Bounds from concavity in the symmetric periodic Anderson model on the square bilayer at n = 2

Spin-½ electrons move on an infinite two-dimensional lattice with sites A and B in each cell. Each site i also has a second orbital, labelled i′. Each cell's bonds, with the far end's cell offset in brackets, are of two types:
  α: A–A(1,0), B–B(1,0), A–A(0,1), B–B(0,1)
  β (between the layers): A–B
Each site has five bonds.

  H = −Σ_bonds t T_ij + Σ_sites [(U₂/2) q_i′² − v T_ii′],

with T_ij = Σ_σ (c†_iσ c_jσ + h.c.) and q_i = n_i − 1. Here t = 1, U₂ = 6 and v = 1.5. There are n = 2 electrons per site, or 4 per cell, and e is the ground-state energy per site. What do energy bounds at other values of v prove about w = ⟨∂H/∂v⟩ per site, in any ground state at v = 1.5?

Bounds on e and w are rounded outwards (lower ones down, upper ones up), and a tiny safety margin can shift even round values. Gaps come from the printed numbers.

Here w = −⟨T_ii′⟩, averaged over equivalent terms. The ground state at v = 1.5 is a trial state at any other v, so e(v) ≤ e(1.5) + (v − 1.5)w. A lower bound at a larger v therefore limits w from below, and one at a smaller v from above.

Lower bounds come from Anderson's argument. In a symmetry-averaged state equivalent terms have equal means, so one cell of H has the same mean as any cluster operator h with the same total coefficient for each type of term. That mean is at least the lowest level of h over all particle numbers, or the sum of these if several clusters share h. All sites are equivalent. The coefficients are optimized on the sites A00 B00 (I) and A00 A01 (II), and then on A00 B00 A01 A10, there with T_ij and S_i·S_j allowed on further pairs (S_i the spin at i), in 21 s a point. Sites are named by position, so B10 is site B of cell (1,0). Upper bounds are from mean-field states or strips in matrix-product states of bond dimension up to 64. The gap between the two is given relative to the energy that the upper bound gains over uncorrelated sites, filled at random so as to minimize just the on-site terms.

At v = 1.5, with sites numbered from 1 as listed, the coefficients on two sites round to
  h on I = −0.6(T_11′ + T_22′)/2 − T_12 + 1.2(q_1′² + q_2′²)/2.
  h on II = −2.4(T_11′ + T_22′)/2 − 4 T_12 + 4.8(q_1′² + q_2′²)/2.
With 0, 1, 2, … electrons the lowest levels are about 1.20, 0.04, −1.11, −1.71, −2.131, −1.71, −1.11, 0.04, 1.20 on I; 4.80, 0.16, −4.43, −6.85, −8.524, −6.85, −4.43, 0.16, 4.80 on II. The proved minima give e ≥ [−2.1309 − 8.5236]/2 ≥ −5.328.

At v = 3, the coefficients on two sites round to
  h on I = −1.2(T_11′ + T_22′)/2 − T_12 + 1.2(q_1′² + q_2′²)/2.
  h on II = −4.8(T_11′ + T_22′)/2 − 4 T_12 + 4.8(q_1′² + q_2′²)/2.
The levels are about 1.20, −0.23, −1.62, −2.32, −2.675, −2.32, −1.62, −0.23, 1.20 on I; 4.80, −0.93, −6.50, −9.28, −10.698, −9.28, −6.50, −0.93, 4.80 on II. The proved minima give e ≥ [−2.6746 − 10.6982]/2 ≥ −6.687.

The table's other lower bounds, including all those on 4 sites, come from separate certificates that are not shown. Unless stated otherwise, what follows uses the better lower bound in each row.
v | lower bound, 2 sites | lower bound, 4 sites | upper bound | uncorrelated sites | gap
0 | −5.001 | −3.001 | – | – | –
0.375 | −5.018 | −3.027 | – | – | –
0.75 | −5.074 | −3.112 | −1.978 | −0.621 | 84%
1.125 | −5.173 | −3.271 | – | – | –
1.5 | −5.328 | −3.526 | −2.496 | −1.854 | 160%
2.25 | −5.851 | −4.334 | – | – | –
3 | −6.687 | −5.463 | −4.936 | −4.685 | 210%
4.5 | −8.972 | −8.128 | – | – | –
6 | −11.613 | −10.969 | – | – | –

The chords from v = 1.5 are:
  to 0: w ≤ (−2.496 + 3.001)/1.5 ≤ 0.337
  to 0.375: w ≤ (−2.496 + 3.027)/1.125 ≤ 0.472
  to 0.75: w ≤ (−2.496 + 3.112)/0.75 ≤ 0.822
  to 1.125: w ≤ (−2.496 + 3.271)/0.375 ≤ 2.067
  to 2.25: w ≥ (−4.334 + 2.496)/0.75 ≥ −2.451
  to 3: w ≥ (−5.463 + 2.496)/1.5 ≥ −1.978
  to 4.5: w ≥ (−8.128 + 2.496)/3 ≥ −1.878
  to 6: w ≥ (−10.969 + 2.496)/4.5 ≥ −1.883
So −1.878 ≤ w ≤ 0.337, from v = 4.5 and 0. The trial state has −1.003 (uncertified). With two sites the range is −2.026 to 1.670. The short chord to 2.25 is not the best, and over so small a step the gap 1.03 amounts to 1.4 in w.

At v = 0.75 the best chords go to 3 and 0: w ≥ (−5.463 + 1.978)/2.25 ≥ −1.549 and w ≤ (−1.978 + 3.001)/0.75 ≤ 1.364, against −0.406 in the trial state.
At v = 3 the best chords go to 6 and 1.5: w ≥ (−10.969 + 4.936)/3 ≥ −2.011 and w ≤ (−4.936 + 3.526)/1.5 ≤ −0.940, against −1.855 in the trial state.
These two ranges overlap, so they do not prove that w changes at all. Concavity also fills in the table: e(1.875) is at least the average of −3.526 and −4.334, so at least −3.930, and at most −2.496 + 0.375 × (0.337) ≤ −2.369.